Free energy of the hard-core lattice gas on a two-dimensional net with coordination 3, 5 and 6

The infinite net has sites A, B and C in each cell (x,y). The bonds are A–A(0,1), A–B, A–C, A–C(0,−1), B–C(1,−1), B–C(1,1), C–C(0,1) and their translates, where a bare letter means cell 0. Each site holds n = 0 or 1 particles. The Boltzmann weight has a factor (1 − nᵢnⱼ) for each bond and (1/2)^nᵢ for each site. Z sums these weights on a box of N sites with free boundaries. Bound p = lim (ln Z)/N, which is −βf per site.

Bounds are rounded outwards (lower ones down, upper ones up). Gaps and percentages come from the printed numbers.

Give the states 0, 1 independent probabilities (1, 0) on A and C; (2/3, 1/3) on B, which breaks no exclusion. By Gibbs–Bogoliubov, p is at least any state's entropy plus its mean log weight, here 0.2122 + (1/9) ln(1/2), so p ≥ 0.1351.

Order the sites by y, then x, then letter, and write the weight as a product of one factor W per site, which depends on that site and on a few earlier ones, its shield. Summing over the last site turns its W into a number R(shield), and so on backwards, so each site multiplies Z by between min R and max R. Moving a positive factor from some sites in one W to their translates in another leaves p unchanged, and can make R more even. Each site is numbered 0, and its shield 1, 2, … is the first k of its list, but always includes those before the semicolon, with which it interacts.
A: C(0,−1), A(0,−1); B(−1,−1), C(1,−1), B(−1,0), B(0,−1), C(−1,0), A(−1,0), A(1,−1), B(−2,0), C(2,−1), B(1,−1)
B: A, C(1,−1); B(0,−1), A(1,−1), C(2,−1), B(−1,0), B(1,−1), B(−1,−1), C(0,−1), A(2,−1), C(−1,0), C(3,−1)
C: A, C(0,−1), B(−1,−1); B(−1,0), C(−1,0), A(−1,0), C(1,−1), B(−2,0), B(0,−1), B, A(1,−1), C(2,−1)
States that break an exclusion within the shield cannot occur, and are left out.

With nothing moved, only the sites that interact with site 0 matter.
A: With the exclusion already obeyed on 1–2, W = (1 − n₀n₁)(1 − n₀n₂) · (1/2)^n₀, so R(00) = 1 + 1/2 = 3/2, R(01) = R(10) = 1.
B: W = (1 − n₀n₁)(1 − n₀n₂) · (1/2)^n₀, so R(00) = 1 + 1/2 = 3/2, R(01) = R(10) = R(11) = 1.
C: With the exclusion already obeyed on 1–2, W = (1 − n₀n₁)(1 − n₀n₂)(1 − n₀n₃) · (1/2)^n₀, so R(000) = 1 + 1/2 = 3/2, and otherwise R = 1.
Hence 1 × 1 × 1 ≤ e^(3p) ≤ 3/2 × 3/2 × 3/2, and 0.000 ≤ p ≤ 0.406.

At k = 2, move factors from 2 of A to 0 of A; 1 of A to 0 of C; 1 of B to 0 of A; 2 of B to 0 of C; 1 of C to 0 of A; 3 of C to 0 of B and 2 of C to 0 of C.
A: With the exclusion already obeyed on 1–2, W = (1 − n₀n₁)(1 − n₀n₂) · (1/2)^n₀ · (7/9)^(n₀ − n₁ − n₂) · (5/6)^n₀ · (7/8)^n₀, so R(00) = 1 + 245/864 = 1109/864, R(01) = R(10) = 9/7.
B: W = (1 − n₀n₁)(1 − n₀n₂) · (1/2)^n₀ · (6/5)^(n₁ + n₂) · (7/8)^n₀, so R(00) = 1 + 7/16 = 23/16, R(01) = R(10) = 6/5, R(11) = 36/25.
C: With the exclusion already obeyed on 1–2, W = (1 − n₀n₁)(1 − n₀n₂)(1 − n₀n₃) · (1/2)^n₀ · (7/9)^n₀ · (5/6)^n₀ · (8/7)^(−n₀ + n₁ + n₂ + n₃), so R(000) = 1 + 245/864 = 1109/864, R(001) = R(010) = R(100) = 8/7, R(011) = R(101) = 64/49.
Hence 1109/864 × 6/5 × 8/7 ≤ e^(3p) ≤ 9/7 × 36/25 × 64/49, and 0.188 ≤ p ≤ 0.295.

Next, arbitrary moved factors are optimized for each side separately, the lower one by a local search. The upper bound is then the Markov entropy decomposition, which replaces the entropy per site by that of a site given its shield. Gaps are relative to Δ ≈ 0.260, the midpoint of the best bounds.
k | shield states | p ≥ | p ≤ | gap/Δ | time
2 | 13 | 0.253 | 0.289 | 14% | 0.1 s
3 | 20 | 0.254 | 0.281 | 10% | 0.1 s
4 | 34 | 0.2550 | 0.2626 | 2.9% | 0.2 s
5 | 64 | 0.2575 | 0.2617 | 1.6% | 0.2 s
6 | 106 | 0.2593 | 0.2614 | 0.81% | 0.3 s
8 | 348 | 0.2595 | 0.2607 | 0.46% | 0.6 s
10 | 824 | 0.25996 | 0.26014 | 0.069% | 2 s
12 | 2,920 | 0.260045 | 0.260069 | 0.0092% | 28 s

Adding C(1,−1) for A, A(1,−1) for B and B(−1,0) for C at k = 4 divides the gap by 3.6, while adding B(−1,−1) for A and B(0,−1) for B at k = 3 removes 25% of it. The Bethe approximation, 0.2624, lies 0.90% of Δ above the best upper bound. At k = 8, the upper bound is 0.406 with nothing moved, 0.2882 with one-site factors, 0.2612 with pairs and 0.2607 with triples, as with all factors.

The local distribution that attains the k = 12 upper bound has, uncertified, ⟨nᵢ⟩ = 0.163, against 0.111 in the product state. With the weight (1/2)^(nᵢ) changed to w^(nᵢ), w = 50/101 gives p ≤ 0.258447 and w = 101/200 gives p ≤ 0.261698. As p is convex in ln w, with slope ⟨nᵢ⟩, chords to p ≥ 0.260045 prove 0.1605 ≤ ⟨nᵢ⟩ ≤ 0.1662, averaged over sites. For the entropy s = p − ⟨nᵢ⟩ ln(1/2) that means 0.3712 ≤ s ≤ 0.3753, out of ln 2 = 0.693.